CH₃⁸⁺ as a chain with a short middle bond, lowest π state: a lower bound from the local energy, built term by term

An electron moves around these fixed nuclei, with positions (x, y, z) in bohr:
  1: charge 6 at (0, 0, −0.03)
  2: charge 1 at (0, 0, 1.27)
  3: charge 1 at (0, 0, 2.27)
  4: charge 1 at (0, 0, 3.57)
E is the lowest level that is odd in x. In atomic units, without the constant repulsion between the nuclei, H = −∇²/2 + V, where V is the sum over the nuclei of −(charge)/(distance from the nucleus). The lowest such state is χ = x times a positive function, as it has no nodes beyond those that its symmetry forces. Since ∇²χ = 0, ∇²(χf) = χΔf, where Δf = ∇²f + 2∇χ·∇f/χ.
A variational calculation with many Gaussians gives E ≈ −5.918 (computed). The task is to prove a lower bound without a basis set.

Terms that are alike share a coefficient, and are written as sums:
  Σ is over all the nuclei
  Σ_A is over nucleus 1
  Σ_B is over nucleus 2
  Σ_C is over nucleus 3
  Σ_D is over nucleus 4
  Σ_L is over the pair (1, 2), 1.3 apart
  Σ_M is over the pair (3, 4), 1.3 apart
Inside a sum, a is the electron's distance from the first nucleus and b from the second. So |∇a| = 1 and Δa = 4/a, and c = ∇a·∇b is the cosine of the angle between the directions to the two nuclei. Also r² = x² + y² + z².

The local energy of φ = χ exp(−S) is
  W = Hφ/φ = V + ΔS/2 − |∇S|²/2.
For any state ψ of this symmetry, integration by parts gives ⟨ψ|H − W|ψ⟩ = ∫|∇ψ − ψ∇φ/φ|²/2 ≥ 0, so E ≥ inf W (Barta's inequality). Here S must be finite inside the region. It may have cusps, but no kink across a surface, which would add a delta function to W. W is concave in the coefficients of S, so optimizing them is a convex problem with one constraint for each configuration, and only a few constraints are active. Adding a multiple of f to S changes W at the rate Δf/2 − ∇S·∇f. It can raise the best bound by at most its coefficient times the sum of these rates, weighted by the active constraints' Lagrange multipliers. Limits are for ε → 0⁺. Where W diverges, the constraint is that its leading coefficient is not negative, and the rates are those of that coefficient. The rates use the printed coefficients. Multipliers and optimized values are only computed. The multipliers add up to 1, apart from those where W diverges, and negligible ones are left out. “Proved” means that W ≥ the bound was verified for all configurations by interval arithmetic on boxes, with 1/r as a coordinate far away, and with each pole bounded through its coefficient. Proved bounds are rounded down, and the gaps and their percentages come from the bounds and E as printed.

Start with S = α Σ_A(a) + β Σ_B(a) + γ Σ_C(a) + δ Σ_D(a), a product of orbitals on all the nuclei. W's poles at the nuclei must not be negative, so α ≥ 3, β ≥ 1/2, γ ≥ 1/2 and δ ≥ 1/2. But far away all the ∇a are parallel, so |∇S|² tends to at least 81/4, and the best bound is only −81/8. S needs each cusp only near its own nucleus.

Each new term comes from a scan of simple ones, with additive constants sized from the variational calculation. Every candidate in turn is added, with all the coefficients roughly optimized, and one is picked by how close its bound comes to the computed E, with a penalty for a long formula. The other candidates shown are sampled afterwards, favouring those that gain, but leaving out any that beat it or nearly tie. Pairs of the candidates shown are tried too, though some may be skipped. A pair is kept only if it looks clearly better than those tried that include the term picked and have no tiny coefficient. The search also tries dropping a term that it added earlier, or changing any additive constant in it. These tries are reported only when they are adopted.

Round 1. About 340 candidates are tried for a term ηf, including these:
  f = Σ_B(√(1 + a²)), Δf = Σ_B(5/√(1 + a²) − a²/((1 + a²)√(1 + a²))).
  f = ln(Σ_A(exp(−1.5a)) + Σ_B(exp(−1.5a)) + Σ_C(exp(−1.5a)) + 0.7 Σ_D(exp(−1.5a))).
  f = Σ_B(ln(1 + a²)), Δf = Σ_B(10/(1 + a²) − 4a²/(1 + a²)²).
  f = ln(5 Σ_A(exp(−1.5a)) + Σ_B(exp(−1.5a)) + Σ_C(exp(−1.5a)) + Σ_D(exp(−1.5a))).
  f = ln(5 Σ_A(exp(−6a)) + Σ_B(exp(−6a)) + Σ_C(exp(−6a)) + Σ_D(exp(−6a))).
  f = ln(10 Σ_A(exp(−6a)) + Σ_B(exp(−6a)) + Σ_C(exp(−6a)) + Σ_D(exp(−6a))).
  f = Σ_D(1/(0.1 + a²)), Δf = Σ_D(8a²/(0.1 + a²)³ − 10/(0.1 + a²)²).
With all the coefficients optimized again:
  f | best η | bound
  Σ_B(√(1 + a²)) | −2.3 | −6.12
  ln(Σ_A(exp(−1.5a)) + Σ_B(exp(−1.5a)) + Σ_C(exp(−1.5a)) + 0.7 Σ_D(exp(−1.5a))) | −0.53 | −6.04
  Σ_B(ln(1 + a²)) | no gain (meaning under about 1% of what is left to gain)
  ln(5 Σ_A(exp(−1.5a)) + Σ_B(exp(−1.5a)) + Σ_C(exp(−1.5a)) + Σ_D(exp(−1.5a))) | −0.76 | −5.97
  ln(5 Σ_A(exp(−6a)) + Σ_B(exp(−6a)) + Σ_C(exp(−6a)) + Σ_D(exp(−6a))) | −0.15 | −6.35
  ln(10 Σ_A(exp(−6a)) + Σ_B(exp(−6a)) + Σ_C(exp(−6a)) + Σ_D(exp(−6a))) | −0.15 | −6.35
  Σ_D(1/(0.1 + a²)) | no gain
Keep ln(5 Σ_A(exp(−1.5a)) + Σ_B(exp(−1.5a)) + Σ_C(exp(−1.5a)) + Σ_D(exp(−1.5a))), so that S = α Σ_A(a) + β Σ_B(a) + γ Σ_C(a) + δ Σ_D(a) + η ln(5 Σ_A(exp(−1.5a)) + Σ_B(exp(−1.5a)) + Σ_C(exp(−1.5a)) + Σ_D(exp(−1.5a))).
With η = −0.8, δ = −0.3, γ = 0.52, β = −0.11 and α = 1.87, E ≥ −5.977 is proved, which leaves a gap of 0.059 to the computed E.
At the optimum, the active constraints are:
  (1) (0.77, 0, 0.28), 0.83 from nucleus 1: multiplier 0.78
  (2) (0, 0, −0.42), 0.39 from nucleus 1: multiplier 0.22
  (3) (ε, 0, 1.27), on nucleus 2: εW → 2β − 1.53η − 1 (to three digits), multiplier 0.024

Round 2. About 330 candidates are tried for a term ζf, including these:
  f = Σ_L(1/(0.5 + ab)), Δf = Σ_L(−4a/(b(0.5 + ab)²) − 4b/(a(0.5 + ab)²) − 2c/(0.5 + ab)² + 2a²/(0.5 + ab)³ + 2b²/(0.5 + ab)³ + 4abc/(0.5 + ab)³).
  f = Σ_M(1/(a² + b²)), Δf = Σ_M(−20/(a² + b²)² + 8a²/(a² + b²)³ + 8b²/(a² + b²)³ + 16abc/(a² + b²)³).
  f = ln(Σ(1/(1 + a)²)), for which, with m for the sum, ∇m = Σ((−2/(1 + a)³)∇a), Δm = Σ(6/(1 + a)⁴ − 8/(a(1 + a)³)) and Δf = Δm/m − |∇m|²/m².
  f = Σ_L(1/(1 + ab)), Δf = Σ_L(−4a/(b(1 + ab)²) − 4b/(a(1 + ab)²) − 2c/(1 + ab)² + 2a²/(1 + ab)³ + 2b²/(1 + ab)³ + 4abc/(1 + ab)³).
  f = Σ_L(a/(2 + b)), Δf = Σ_L(4/(a(2 + b)) − 4a/(b(2 + b)²) − 2c/(2 + b)² + 2a/(2 + b)³).
With all the coefficients optimized again:
  f | rates at (1), (2), (3) | weighted sum | best ζ | bound
  Σ_L(1/(0.5 + ab)) | 0.76, 0.16, −10 | 0.39 | 0.011 | −5.971
  Σ_M(1/(a² + b²)) | −0.011, 0.075, 0 | 0.0079 | no gain
  ln(Σ(1/(1 + a)²)) | 0.45, −0.98, −2.6 | 0.073 | 0.052 | −5.972
  Σ_L(1/(1 + ab)) | 0.33, −0.33, −2.6 | 0.12 | 0.070 | −5.967
  Σ_L(a/(2 + b)) | −0.21, 0.52, −0.65 | −0.065 | −0.70 | −5.940
Keep Σ_L(a/(2 + b)), so that S = α Σ_A(a) + β Σ_B(a) + γ Σ_C(a) + δ Σ_D(a) + η ln(5 Σ_A(exp(−1.5a)) + Σ_B(exp(−1.5a)) + Σ_C(exp(−1.5a)) + Σ_D(exp(−1.5a))) + ζ Σ_L(a/(2 + b)).
With ζ = −0.7, η = −0.58, δ = 0.1, γ = −0.05, β = 0.053 and α = 2.3836, E ≥ −5.941 is proved, which leaves a gap of 0.023.
At the optimum, the active constraints are:
  (1) (0.62, 0, 0.28), 0.69 from nucleus 1: multiplier 0.59
  (2) (0, 0, −0.44), 0.41 from nucleus 1: multiplier 0.22
  (3) (1.4, 0, 0.5), 1.5 from nucleus 1: multiplier 0.15
  (4) (0, 0, 5.9), 2.3 from nucleus 4: multiplier 0.04

Round 3. About 330 candidates are tried for a term κf, including these:
  f = ln(Σ_A(exp(−2.5a)) + Σ_B(exp(−2.5a)) + Σ_C(exp(−2.5a)) + 0.03 Σ_D(exp(−2.5a))).
  f = ln(Σ_A(exp(−3a)) + Σ_B(exp(−3a)) + 0.03 Σ_C(exp(−3a)) + Σ_D(exp(−3a))).
  f = ln(Σ_A(exp(−3a)) + Σ_B(exp(−3a)) + 0.1 Σ_C(exp(−3a)) + Σ_D(exp(−3a))).
  f = ln(Σ_A(exp(−3a)) + Σ_B(exp(−3a)) + Σ_C(exp(−3a)) + 0.03 Σ_D(exp(−3a))).
  f = ln(2 Σ_A(exp(−2.5a)) + Σ_B(exp(−2.5a)) + Σ_C(exp(−2.5a)) + Σ_D(exp(−2.5a))).
With all the coefficients optimized again:
  f | rates at (1), (2), (3), (4) | weighted sum | best κ | bound
  ln(Σ_A(exp(−2.5a)) + Σ_B(exp(−2.5a)) + Σ_C(exp(−2.5a)) + 0.03 Σ_D(exp(−2.5a))) | 0.43, −3.8, 3.9, 6.7 | 0.27 | 0.11 | −5.9332
  ln(Σ_A(exp(−3a)) + Σ_B(exp(−3a)) + 0.03 Σ_C(exp(−3a)) + Σ_D(exp(−3a))) | 0.69, −4.8, 5.0, 7.5 | 0.40 | 0.055 | −5.9297
  ln(Σ_A(exp(−3a)) + Σ_B(exp(−3a)) + 0.1 Σ_C(exp(−3a)) + Σ_D(exp(−3a))) | 0.69, −4.8, 5.0, 7.5 | 0.40 | 0.055 | −5.9297
  ln(Σ_A(exp(−3a)) + Σ_B(exp(−3a)) + Σ_C(exp(−3a)) + 0.03 Σ_D(exp(−3a))) | 0.72, −4.8, 4.9, 7.9 | 0.42 | 0.057 | −5.9304
  ln(2 Σ_A(exp(−2.5a)) + Σ_B(exp(−2.5a)) + Σ_C(exp(−2.5a)) + Σ_D(exp(−2.5a))) | 0.38, −4.0, 4.2, 6.2 | 0.22 | 0.14 | −5.9283
Keep ln(2 Σ_A(exp(−2.5a)) + Σ_B(exp(−2.5a)) + Σ_C(exp(−2.5a)) + Σ_D(exp(−2.5a))), so that S = α Σ_A(a) + β Σ_B(a) + γ Σ_C(a) + δ Σ_D(a) + η ln(5 Σ_A(exp(−1.5a)) + Σ_B(exp(−1.5a)) + Σ_C(exp(−1.5a)) + Σ_D(exp(−1.5a))) + ζ Σ_L(a/(2 + b)) + κ ln(2 Σ_A(exp(−2.5a)) + Σ_B(exp(−2.5a)) + Σ_C(exp(−2.5a)) + Σ_D(exp(−2.5a))).
With κ = 0.13, ζ = −0.72, η = −0.88, δ = 0.11, γ = −0.04, β = 0.0183 and α = 2.283, E ≥ −5.9288 is proved, which leaves a gap of 0.011.
At the optimum, the active constraints are:
  (1) (0.52, 0, 0.15), 0.55 from nucleus 1: multiplier 0.54
  (2) (0, 0, −0.63), 0.60 from nucleus 1: multiplier 0.23
  (3) (1.9, 0, 0.7), 2.0 from nuclei 1 and 2: multiplier 0.13
  (4) (0.8, 0, 0.9), 0.88 from nucleus 2: multiplier 0.1

Round 4. About 320 candidates are tried for a term νf, including these:
  f = Σ_A(1/(0.1 + a²)), Δf = Σ_A(8a²/(0.1 + a²)³ − 10/(0.1 + a²)²).
  f = ln(Σ(1/(2 + a²))), for which, with m for the sum, ∇m = Σ((−2a/(2 + a²)²)∇a), Δm = Σ(8a²/(2 + a²)³ − 10/(2 + a²)²) and Δf = Δm/m − |∇m|²/m².
  f = Σ_D(√(0.5 + a²)), Δf = Σ_D(5/√(0.5 + a²) − a²/((0.5 + a²)√(0.5 + a²))).
  f = Σ_L(1/(a + b)), Δf = Σ_L(−4/(a(a + b)²) − 4/(b(a + b)²) + 4(1 + c)/(a + b)³).
  f = Σ_D(√(1 + a²)), Δf = Σ_D(5/√(1 + a²) − a²/((1 + a²)√(1 + a²))).
  f = Σ_L(ln(0.5 + ab)), Δf = Σ_L(4a/(b(0.5 + ab)) + 4b/(a(0.5 + ab)) + 2c/(0.5 + ab) − a²/(0.5 + ab)² − b²/(0.5 + ab)² − 2abc/(0.5 + ab)²).
One more from the sample is left out, because its weighted sum of rates is unreliable.
With all the coefficients optimized again:
  f | rates at (1), (2), (3), (4) | weighted sum | best ν | bound
  Σ_A(1/(0.1 + a²)) | 7.8, 9.4, 0.64, 2.2 | 6.7 | 0.00063 | −5.9247
  ln(Σ(1/(2 + a²))) | −0.58, 0.43, 1.0, −0.38 | −0.12 | −0.046 | −5.9239
  Σ_D(√(0.5 + a²)) | 0.902, −2.69, −0.360, 1.84 | 0.0056 | no gain
  Σ_L(1/(a + b)) | −0.17, 0.58, 0.29, 0.28 | 0.11 | 0.0054 | −5.9278
  Σ_D(√(1 + a²)) | 0.889, −2.65, −0.348, 1.79 | 0.0043 | no gain
  Σ_L(ln(0.5 + ab)) | 0.60, −1.2, −1.8, −0.17 | −0.20 | −0.014 | −5.9263
Keep ln(Σ(1/(2 + a²))), so that S = α Σ_A(a) + β Σ_B(a) + γ Σ_C(a) + δ Σ_D(a) + η ln(5 Σ_A(exp(−1.5a)) + Σ_B(exp(−1.5a)) + Σ_C(exp(−1.5a)) + Σ_D(exp(−1.5a))) + ζ Σ_L(a/(2 + b)) + κ ln(2 Σ_A(exp(−2.5a)) + Σ_B(exp(−2.5a)) + Σ_C(exp(−2.5a)) + Σ_D(exp(−2.5a))) + ν ln(Σ(1/(2 + a²))).
With ν = −0.046, κ = 0.12, ζ = −0.7, η = −0.837, δ = 0.123, γ = −0.0575, β = 0.0117 and α = 2.302, E ≥ −5.9242 is proved, which leaves a gap of 0.0062.

In all, S = 2.302 Σ_A(a) + 0.0117 Σ_B(a) − 0.0575 Σ_C(a) + 0.123 Σ_D(a) − 0.837 ln(5 Σ_A(exp(−1.5a)) + Σ_B(exp(−1.5a)) + Σ_C(exp(−1.5a)) + Σ_D(exp(−1.5a))) − 0.7 Σ_L(a/(2 + b)) + 0.12 ln(2 Σ_A(exp(−2.5a)) + Σ_B(exp(−2.5a)) + Σ_C(exp(−2.5a)) + Σ_D(exp(−2.5a))) − 0.046 ln(Σ(1/(2 + a²)))
gives E ≥ −5.9242. The gap is 0.10% of the binding energy, −E.